Adsorbed layer on the lattice of coupled ladders, with V₁, V₁′, V₂, V₄ and V₅

The infinite lattice of coupled ladders has sites (0,0), (3,0), repeated with periods (0,3) and (7,0), with metric R² = x² + y². Each site has an occupation n = 0 or 1, and H = Σ V nᵢnⱼ, counting each pair once, with couplings labelled by symmetry class. The particles model adatoms on the atoms of a dimer-row reconstruction, ignoring any lower symmetry of the substrate.

class | R² | example | pairs per site
1 | 9 | (0,0) to (0,3) | 1
1′ | 9 | (0,0) to (3,0) | 1/2
2 | 16 | (−4,0) to (0,0) | 1/2
4 | 25 | (−4,0) to (0,3) | 1
5 | 36 | (0,0) to (0,6) | 1

Bound the least energy per site E₀ at each coverage θ from 0 to 1/2, for (V₁, V₁′, V₂, V₄, V₅) = (12, −11, −2, 4, 2), (4, 2, 2, 3, 3), (3, 1, 1, 2, 2), (4, −2, 1, 1, 1) and (10, −5, 3, 6, −5).

With spatial averages θ = ⟨n⟩ and P = ⟨nᵢnⱼ⟩, the energy per site is E = V₁P₁ + (1/2)V₁′P₁′ + (1/2)V₂P₂ + V₄P₄ + V₅P₅. An inequality that holds in every state of a small cluster can be averaged over all the cluster's symmetry images. That makes it a linear constraint on these moments in any configuration, periodic or not. Below, a, b, c, … are the values on a cluster's sites, in order, and brackets give the classes of their pairs. Coexisting domains of two structures attain the chord between their points (θ, E). Kanamori's method proves a chord to be E₀ by writing E minus the chord as a sum of nonnegative terms.

For (12, −11, −2, 4, 2), E = 12P₁ − (11/2)P₁′ − P₂ + 4P₄ + 2P₅. A search of periodic cells suggests these structures, with moments (θ, P₁, P₁′, P₂, P₄, P₅):
I: the empty lattice; (0, 0, 0, 0, 0, 0); E = 0
II: particles only where y ≡ 0 mod 9 (6-site cell); (1/3, 0, 1/3, 1/3, 0, 0); E = −13/6
III: particles only where y ≡ 0 mod 2 (4-site cell); (1/2, 0, 1/2, 1/2, 0, 1/2); E = −9/4

On the pair a (0,0), b (3,0) [in class 1′], L₁ = ⟨b(1−a)⟩ = θ − P₁′ ≥ 0.
On (−4,0), (0,0) [in class 2], L₂ = ⟨a(1−b)⟩ = θ − P₂ ≥ 0.
Chord I–II is exact, as E + (13/2)θ = (11/2)L₁ + L₂ + 12P₁ + 4P₄ + 2P₅ ≥ 0.
On the straight row a (0,−3), b (0,0), c (0,3) [ab, bc in class 1; ac in 5], the integer N = a+b+c has ⟨N⟩ = 3θ and ⟨N²⟩ = 3θ + 4P₁ + 2P₅, so (N−1)(N−2) ≥ 0 gives L₃ = 1 − 3θ + 2P₁ + P₅ ≥ 0.
Chord II–III is exact, as E − (−(1/2)θ − 2) = (11/2)L₁ + L₂ + 2L₃ + 8P₁ + 4P₄ ≥ 0.

So at chemical potential μ the ground state has θ = 1/3 for −13/2 < μ < −1/2. A linear program at fixed θ also bounds E₀, starting from the range that the one-site moment leaves each term alone (Fréchet's inequalities). The table gives its bound at the θ of II and III as larger clusters are admitted, and the worst gap there, relative to the 41/8 by which III beats a random arrangement with the same θ, which has E = 23/8.

θ | 1/3 | 1/2 | gap
each term alone (Fréchet) | −13/6 | −13/4 | 20%
plus L on ≤ 3 sites | −13/6 | −9/4 | 0

For (4, 2, 2, 3, 3), E = 4P₁ + P₁′ + P₂ + 3P₄ + 3P₅. The candidates are:
I: θ = 0, E = 0
IV: particles only where 4x + 7y ≡ 0, 26 mod 28 (8-site cell); (1/4, 0, 0, 0, 0, 0); E = 0
V: particles only at (0,0), (3,3), with periods (7,3), (0,9) (6-site cell); (1/3, 0, 0, 1/3, 0, 0); E = 1/3
VI: particles only where 4x + 7y ≡ 0, 5, 7, 26 mod 28 (8-site cell); (1/2, 1/4, 0, 0, 1/4, 0); E = 7/4

Chord I–IV is exact, as E = 4P₁ + P₁′ + P₂ + 3P₄ + 3P₅ ≥ 0.
On a (0,−3), b (−4,0), c (0,0), d (0,3) [ac, cd in 1; bc in 2; ab, bd in 4; ad in 5], N = a+b+c+d has ⟨N⟩ = 4θ and ⟨N²⟩ = 4θ + 4P₁ + 2P₂ + 4P₄ + 2P₅, so (N−1)(N−2) ≥ 0 gives L₄ = 1 − 4θ + 2P₁ + P₂ + 2P₄ + P₅ ≥ 0.
Chord IV–V is exact, as E − (4θ − 1) = L₄ + 2P₁ + P₁′ + P₄ + 2P₅ ≥ 0.
On (0,−3), (−4,0), (0,3) [ab, bc in 4; ac in 5], (a+b+c−1)(a+b+c−2) ≥ 0 gives L₅ = 1 − 3θ + 2P₄ + P₅ ≥ 0.
Chord V–VI is exact, as E − ((17/2)θ − 5/2) = L₃ + L₄ + (1/2)L₅ + P₁′ + (1/2)P₅ ≥ 0.
So θ = 1/4 for 0 < μ < 4 and θ = 1/3 for 4 < μ < 17/2. At θ = 1/2 the linear program's bound, with Fréchet's inequalities always kept, drops from 7/4 to 5/4 without L₃, 3/2 without L₄ and 3/2 without L₅. No other single L matters there.

For (3, 1, 1, 2, 2), E = 3P₁ + (1/2)P₁′ + (1/2)P₂ + 2P₄ + 2P₅. The candidates are:
I: θ = 0, E = 0
IV: θ = 1/4, E = 0
V: θ = 1/3, E = 1/6
VII: particles only where x + y ≡ 0 mod 2 (4-site cell); (1/2, 0, 0, 1/2, 0, 1/2); E = 5/4

Chord I–IV is exact, as E = 3P₁ + (1/2)P₁′ + (1/2)P₂ + 2P₄ + 2P₅ ≥ 0.
Chord IV–V is exact, as E − (2θ − 1/2) = (1/2)L₄ + 2P₁ + (1/2)P₁′ + P₄ + (3/2)P₅ ≥ 0.
Chord V–VII is exact, as E − ((13/2)θ − 2) = L₃ + (1/2)L₄ + (1/2)L₅ + (1/2)P₁′ ≥ 0.
So θ = 1/4 for 0 < μ < 2 and θ = 1/3 for 2 < μ < 13/2. At θ = 1/2 the linear program's bound drops from 5/4 to 3/4 without L₃, 1 without L₄ and 1 without L₅. No other single L matters there.

For (4, −2, 1, 1, 1), E = 4P₁ − P₁′ + (1/2)P₂ + P₄ + P₅. The candidates are:
I: θ = 0, E = 0
VIII: particles only where 2x + 7y ≡ 0, 6 mod 28 (8-site cell); (1/4, 0, 1/4, 0, 0, 0); E = −1/4
II: θ = 1/3, E = −1/6
III: θ = 1/2, E = 1/4

Chord I–VIII is exact, as E + θ = L₁ + 4P₁ + (1/2)P₂ + P₄ + P₅ ≥ 0.
Chord VIII–II is exact, as E − (θ − 1/2) = L₁ + (1/2)L₄ + 3P₁ + (1/2)P₅ ≥ 0.
Chord II–III is exact, as E − ((5/2)θ − 1) = L₁ + (1/2)L₃ + (1/2)L₄ + 2P₁ ≥ 0.
So θ = 1/4 for −1 < μ < 1 and θ = 1/3 for 1 < μ < 5/2. At θ = 1/2 the linear program's bound drops from 1/4 to 0 without L₃ and 0 without L₄. No other single L matters there.

For (10, −5, 3, 6, −5), E = 10P₁ − (5/2)P₁′ + (3/2)P₂ + 6P₄ − 5P₅. The candidates are:
I: θ = 0, E = 0
IX: particles only at (0,0), (3,0), with periods (0,6), (14,0) (8-site cell); (1/4, 0, 1/4, 0, 0, 1/4); E = −15/8
III: θ = 1/2, E = −3

On (0,0), (0,6) [in class 5], L₆ = ⟨b(1−a)⟩ = θ − P₅ ≥ 0.
Chord I–IX is exact, as E + (15/2)θ = (5/2)L₁ + 5L₆ + 10P₁ + (3/2)P₂ + 6P₄ ≥ 0.
On the rectangle a (−4,0), b (0,0), c (−4,3), d (0,3) [ac, bd in 1; ab, cd in 2; ad, bc in 4], N = a+b+c+d has ⟨N⟩ = 4θ and ⟨N²⟩ = 4θ + 4P₁ + 4P₂ + 4P₄, so (N−1)(N−2) ≥ 0 gives L₇ = 1 − 4θ + 2P₁ + 2P₂ + 2P₄ ≥ 0.
Chord IX–III is exact, as E − (−(9/2)θ − 3/4) = (5/2)L₁ + 5L₆ + (3/4)L₇ + (17/2)P₁ + (9/2)P₄ ≥ 0.
So θ = 1/4 for −15/2 < μ < −9/2.

The searches whose results were kept took under 0.01 s, with candidate clusters and inequalities already listed.